Freezing one spin at a time: a lower bound for a C₁₄H₁₄ dication with one hexagon in the Hubbard model

The neutral parent is C₁₄H₁₄, with the SMILES [CH2]C(=C)C(=CC=C)c1cccc([CH2])c1. Its 14 carbons, numbered in that order, have one π orbital each, and the 14 bonds are 1–2–3, 4–5–6–7, 8–9–10–11–12–13, 2–4, 4–8, 8–14 and 12–14. The Hamiltonian is H = −t Σ hᵢⱼ + U Σ nᵢ↑nᵢ↓, where hᵢⱼ = Σσ (c†ᵢσ cⱼσ + h.c.) hops along a bond. Here t = 1 and U = 3, so energies are in units of t.

We bound E₀, the lowest energy of this finite lattice model with 12 π electrons, from below using only 14×14 matrices.

Bounds are rounded outwards (lower ones down, upper ones up), unless marked “about”. Gaps and percentages come from the printed numbers.

The Hückel levels are ±2.308, ±1.917, ±1.414, ±1.283, ±1.079, ±0.432 and 0 (twice), so 12 free electrons close a shell below a gap of 0.432. Minimizing the one-body part and the interaction separately gives about −16.87. From above, the best determinant found, with Sᶻ = 1, gives −9.607 and a matrix-product state of bond dimension 200 gives E₀ ≤ −11.001, a correlation energy of 1.394.

Every multiplet has a state with six electrons of each spin. Write H = H↑ + H↓, where H↑ has the up spins' one-body terms and half of the interaction. The down electrons don't move in H↑ (a Falicov–Kimball model), so its minimum is found by freezing them on six atoms, raising those by 1.5, and filling the lowest six levels. H↓ has the same minimum. There are 3,003 patterns, in 2,211 symmetry classes, and all were bounded in interval arithmetic in 0.2 s. These are the lowest eight and the highest two. A bond is cut if just one of its ends holds a frozen electron.

frozen on | equivalent patterns | bonds cut | moving electrons there | energy ≥
{1, 3, 9, 11, 13, 14} | 1 | 9 | 0.96 | −6.2937
{1, 3, 4, 11, 13, 14} | 1 | 10 | 0.97 | −6.2764
{1, 3, 4, 9, 13, 14} | 1 | 10 | 0.98 | −6.2671
{1, 3, 4, 9, 11, 13} | 1 | 10 | 0.99 | −6.2496
{1, 3, 6, 11, 13, 14} | 1 | 9 | 0.98 | −6.2426
{1, 3, 7, 11, 13, 14} | 1 | 8 | 0.97 | −6.2285
{1, 3, 6, 9, 13, 14} | 1 | 9 | 0.99 | −6.2278
{1, 3, 7, 9, 11, 13} | 1 | 8 | 0.99 | −6.2156
{2, 4, 8, 9, 10, 11} | 1 | 5 | 1.02 | −5.0098
{2, 8, 9, 10, 11, 12} | 1 | 7 | 1.01 | −4.9940

With {1, 3, 9, 11, 13, 14} frozen, the filled levels are −2.077, −1.457, −1.243, −0.748, −0.593 and −0.177, and the next is 0.844. Before rounding, the filled levels add up to the table's first energy, so E₀ ≥ 2×(−6.2937) = −12.5874. That closes 73% of the distance from −16.87 to the upper bound and leaves 114% of the correlation energy.

Nothing yet makes the frozen and the moving electrons share one density, as the two spins do at Sᶻ = 0 in any multiplet. Adding Σ wᵢ(nᵢ↑ − nᵢ↓) to H↑ and subtracting it from H↓ leaves H unchanged, and keeps the halves mirror images. A moving electron now pays wᵢ and a frozen one −wᵢ. The table gives mean densities per spin and atom for the pattern above, each rounded on its own, and tuned values of w, with w₁ = 0.

equivalent atoms | frozen | moving | trial state | w
1, 3 | 1 | 0.11 | 0.42 | 0
2 | 0 | 0.68 | 0.44 | 0.2
4 | 0 | 0.45 | 0.42 | 0.13
5 | 0 | 0.64 | 0.43 | 0.11
6 | 0 | 0.49 | 0.46 | 0.16
7 | 0 | 0.62 | 0.45 | 0.06
8 | 0 | 0.69 | 0.45 | 0.18
9 | 1 | 0.22 | 0.41 | 0.11
10 | 0 | 0.75 | 0.45 | 0.18
11 | 1 | 0.21 | 0.42 | 0.13
12 | 0 | 0.71 | 0.43 | 0.21
13 | 1 | 0.11 | 0.36 | −0.02
14 | 1 | 0.20 | 0.42 | 0.11

lowest patterns now | bonds cut | filled levels' sum ≥ | Σw over the pattern | energy ≥
{1, 2, 6, 10, 12, 13} | 8 | −5.0778 | 0.73 | −5.8078
{1, 2, 6, 8, 10, 13} | 10 | −5.1075 | 0.7 | −5.8075
{1, 2, 5, 8, 10, 13} | 10 | −5.1570 | 0.65 | −5.8070
{1, 2, 8, 10, 12, 13} | 9 | −5.0560 | 0.75 | −5.8060
{1, 2, 6, 11, 13, 14} | 9 | −5.2239 | 0.58 | −5.8039
{1, 6, 9, 10, 12, 14} | 8 | −5.0338 | 0.77 | −5.8038

So E₀ ≥ 2×(−5.8078) = −11.6156, and the gap shrinks by 61%, to 44% of the correlation energy. For other U and electron numbers N the same steps give:

U | N | a lowest pattern at w = 0 | bonds cut | E₀ ≥ | with tuned w | E₀ ≤ (determinant)
−4 | 12 | {2, 5, 7, 8, 10, 12} | 14 | −33.194 | −32.706 | −30.473
0.5 | 12 | {1, 3, 9, 11, 13, 14} | 9 | −15.921 | −15.607 | −15.512
2 | 12 | {1, 3, 9, 11, 13, 14} | 9 | −13.678 | −12.841 | −11.686
4 | 12 | {1, 3, 9, 11, 13, 14} | 9 | −11.732 | −10.716 | −8.119
8 | 12 | {1, 3, 9, 11, 13, 14} | 9 | −9.681 | −8.780 | −5.508
16 | 12 | {1, 3, 6, 7, 9, 10} | 5 | −8.241 | −7.640 | −4.467
3 | 10 | {1, 3, 4, 7, 13} | 7 | −13.691 | −12.308 | −10.498
3 | 14 | {1, 3, 5, 7, 8, 10, 12} | 13 | −10.330 | −10.330 | −8.151